A spin glass with unequal bonds on the Shastry–Sutherland lattice, repeating every 16 sites

The infinite Shastry–Sutherland lattice has sites (1,−2), (−2,−1), (2,1), (−1,2), repeated with periods (6,0) and (0,6), with metric R² = x² + y². Spins σ = ±1 have H = −Σ J σσ′, with bonds on the pairs at R² = 8 and those at 10. The couplings have periods (12,0) and (0,12). A cell's sites are a (1,−2), b (7,−2), c (−2,−1), d (4,−1), e (2,1), f (8,1), g (−1,2), h (5,2), i (1,4), j (7,4), k (−2,5), l (4,5), m (2,7), n (8,7), o (−1,8), p (5,8). Two letters name a bond, which may cross into the next cell. Unless listed, J = 1.

Sample 1: J = −1 on cg, fg; J = 2 on ac, bf, bn, eg, fj, jl; J = −3 on bd, de, eh, jn; J = 3 on ae, ao, hj, ko, no, np.
Sample 2: J = −1 on bd, ko, mo; J = −2 on cf; J = 2 on ao, bp, cg, dh, eg, hl, jk, jn, lm, lp; J = −3 on ae, kn; J = 3 on am, bn, de, dp, gi, ik, il, im, jl, mp, no, np.
Sample 3: J = −1 on de, dh, fg, fh, jk, jn, ko; J = −2 on hl; J = 2 on bn, bp, co, gk, kn, lp, no; J = 3 on ad, ae, am, ao, cg, eh, ei, gi, il, jl, np.
Sample 4: J = −1 on ac, ei, fg, gk, hl, jn, lp; J = −2 on ae; J = 2 on ao, bc, dh, gi, ko; J = −3 on hj; J = 3 on bf, bp, cf, eh, fj, il, im, kn, lm.

Bound each sample's ground-state energy per cell, E₀, over all configurations of the infinite lattice.

Per cell, E = −S + 2W, where S is the sum of the strengths |J|, and W is that sum over the broken (positive) terms. A loop with a negative product of J is frustrated: it must break a bond. If such loops are weighted so that those through each term add to at most its strength, their total weight is at most W. Those tried here repeat no letter, and loops must close in the infinite lattice.

Sample 1 has S = 66. Its shortest candidates have 3 terms (ade, bdp, jkn), and the best weights give W ≥ 3. Breaking ad, bp, jk in every cell would pay for these, but gives acge no break. Allowing up to 4, 5 terms (11, 29 candidates) gives 7, 10.
The certificate puts weight 1 on ade, bdp, jkn, acge, ehli, jlpn, acfge, bdehf, bdhjf, jlmpn. So E₀ ≥ −66 + 2·10 = −46.
Setting σ = +1 only on d, f, h, j breaks ad, bf, cf, cg, dp, hl, jk, jl, so W = 10 and E₀ = −46. The shortest loops proved 30% of W. A ground state can break terms with spare strength only at zero density, and here these are am, ao, bc, bn, co, de, eh, fj, gi, gk, hj, ik, im, ko, mo, no, np.

Sample 2 has S = 79. Its shortest candidates have 3 terms (ade, amo, bcf, bdp, cfg, jkn), and the best weights give W ≥ 7. Breaking ad, bc, bd, fg, jk, mo in every cell would pay for these, but gives acge no break. Allowing up to 4, 5, 6 terms (12, 24, 60 candidates) gives 8, 10, 11.
The certificate puts weight 1 on amo, ade, bdp, jkn, acge, amiko, aedpm, bfcon, fgknj, jknpl, bcfhdp. So E₀ ≥ −79 + 2·11 = −57.
Setting σ = +1 on the whole cell breaks ae, bd, cf, kn, ko, mo, so W = 11 and E₀ = −57. The shortest loops proved 64% of W. Strength is spare on bn, cg, de, dh, eg, eh, ei, gi, hj, hl, ik, il, im, jl, lm, lp, mp, no, np.

Sample 3 has S = 70. Its shortest candidates have 3 terms (ade, cfg, fhj, hjl, kno), and the best weights give W ≥ 4. Breaking cf, de, hj, ko in every cell would pay for these, but gives adhe no break. Allowing up to 4, 5 terms (11, 27 candidates) gives 8, 9.
The certificate puts weight 2 on ehli; 1 on ade, cfg, fhj, kno, adhe, jlpn, jknpl. So E₀ ≥ −70 + 2·9 = −52.
Setting σ = +1 on the whole cell breaks de, dh, fg, fh, hl, jk, jn, ko, so W = 9 and E₀ = −52. The shortest loops proved 44% of W.

Sample 4 has S = 66. Its shortest candidates have 3 terms (aco, ade, cfg, egi, fhj, gik, jkn, lmp), and the best weights give W ≥ 8. Breaking ac, ad, cg, eg, fh, gk, jk, lp in every cell would pay for these, but gives aedpm no break. Allowing up to 4, 5, 6 terms (14, 30, 74 candidates) gives 8, 9, 10.
The certificate puts weight 1 on ade, aco, cfg, egi, fhj, gik, jkn, lmp, bdhjf, bfjhdp. So E₀ ≥ −66 + 2·10 = −46.
Setting σ = +1 only on e, g, h breaks ac, cg, de, dh, fh, gi, jn, lp, so W = 10 and E₀ = −46. The shortest loops proved 80% of W. Strength is spare on ae, am, ao, bc, bf, bn, bp, cf, eh, hl, il, im, jl, kn, ko, lm, mo, no, np.

All this took 2 s.